Delsarte–Yudin bounds for 94 pure states on ℂP⁷ with the Coulomb repulsion 1/r

N = 94 pure states of a system with 8 levels act as classical particles. Unit vectors x and y have the distance r = √(1 − |⟨x,y⟩|²). The energy E sums 1/r over all 4371 pairs, and E₀ is its minimum.

Bounds are rounded outwards (lower ones down, upper ones up). Gaps come from the printed bounds.

With t = |⟨x,y⟩|², a pair has f(t) = 1/(1 − t)^(1/2). The zonal polynomials of ℂP⁷ are P₁ = (8t − 1)/7, P₂ = (45t² − 18t + 1)/28, P₃ = (220t³ − 165t² + 30t − 1)/84, P₄ = (1001t⁴ − 1144t³ + 396t² − 44t + 1)/210, … By the addition theorem, each structure factor S_k = 1 + (1/47) Σ_pairs P_k(t) is a sum of squares. For h = Σ c_k P_k,
E = 4418 c₀ − 47 h(1) + Σ_pairs (f − h) + 47 Σ_(k≥1) c_k S_k,
so E₀ ≥ 4418 c₀ − 47 h(1) if h ≤ f and c₁, c₂, … ≥ 0.

Where should h touch f? The uniform moments are ⟨t^j⟩ = 1/8, 1/36, 1/120, … If S₁ to S_m vanished, a particle's 93 partners would have Σ t^j = 94⟨t^j⟩ − 1 = 43/4, 29/18, −13/60, … up to j = m. Rule m, the Gauss or Radau quadrature for these sums, puts w partners at each root t of a polynomial. As f's derivatives are nonnegative, its Hermite interpolant there is an h ≤ f. Each has c_k ≥ 0, and proves E₀ ≥ 47 Σ w f. The last column is the rule's own 1 + Σ w P_(m+1)(t), which no real configuration can make negative. All entries are calculated from the unrounded t and w.
m | polynomial | t (w) | f(t) | lower bound | S_(m+1)
1 | 372t − 43 | 0.116 (93) | 1.063 | 4647.87 | −0.59
2 | t(387t − 58) | 0 (21.27), 0.150 (71.73) | 1.000, 1.085 | 4656.105 | 1.2
At m = 3, 675t² + 738t − 97 has a root outside (0, 1). Rule 2 has S₄ = 1.1, S₅ = 0.89, S₆ = 1.1, S₇ = 0.97, S₈ = 1.0, and nothing negative up to k = 14, so by duality those degrees add nothing.

For an explicit h of degree 2, round the nodes to 0, 0.15, 0.15 (doubled where h is tangent). Calculated unrounded and shown to 6 decimals, f's divided differences are
order 0: 1, 1.084652, 1.084652
order 1: 0.564349, 0.638031
order 2: 0.491214
h = 1 + 0.564349t + 0.491214t(t − 0.15)
= 1 + 0.490666t + 0.491214t²
= 1.074978 + 0.601258 P₁ + 0.305645 P₂.
Here f − h = t(t − 0.15)² f⁽³⁾(ξ)/6 ≥ 0, h(1) = 1.981881 and E₀ ≥ 4656.10.

The best of 225 numerical descents has, numerically, 94 inequivalent sites, with t from 9×10⁻⁶ to 0.252. Its verified energy gives 4656.105 ≤ E₀ ≤ 4656.682. Random positions average 4707.23, so the correlation energy (the amount that the upper bound saves) is 50.55. Relative to the correlation energy, the gap is 17% at degree 1 and 1.1% at 2.

Of the remaining gap of 0.577, Σ (f − h) supplies 92.0% (all shares are uncertified, and from unrounded values). Here the trial's pairs are assigned to the relaxed optimum's nearest shell in t:
r | partners, relaxed | partners, trial | share of gap
0.922 | 71.7 | 65.83 | 57.9%
1.000 | 21.3 | 27.17 | 34.1%
The S_k supply 8.0%. Forbidding P_k at degree 2 adds the last column to the relative gap. A 0 means zero within the solvers' tolerance.
k | c_k | relaxed S_k | trial S_k | share of gap | loss
1 | 0.601 | 0 | 5.9×10⁻⁶ | under 0.1% | 564%
2 | 0.306 | 0 | 0.0032 | 8.0% | 16%

No slack term can exceed the gap, so a ground state has every r ≥ 0.43 (by interval bounds on the last f − h; the trial's least is 0.865) and S₁ ≤ 0.577/(47c₁) ≤ 0.021.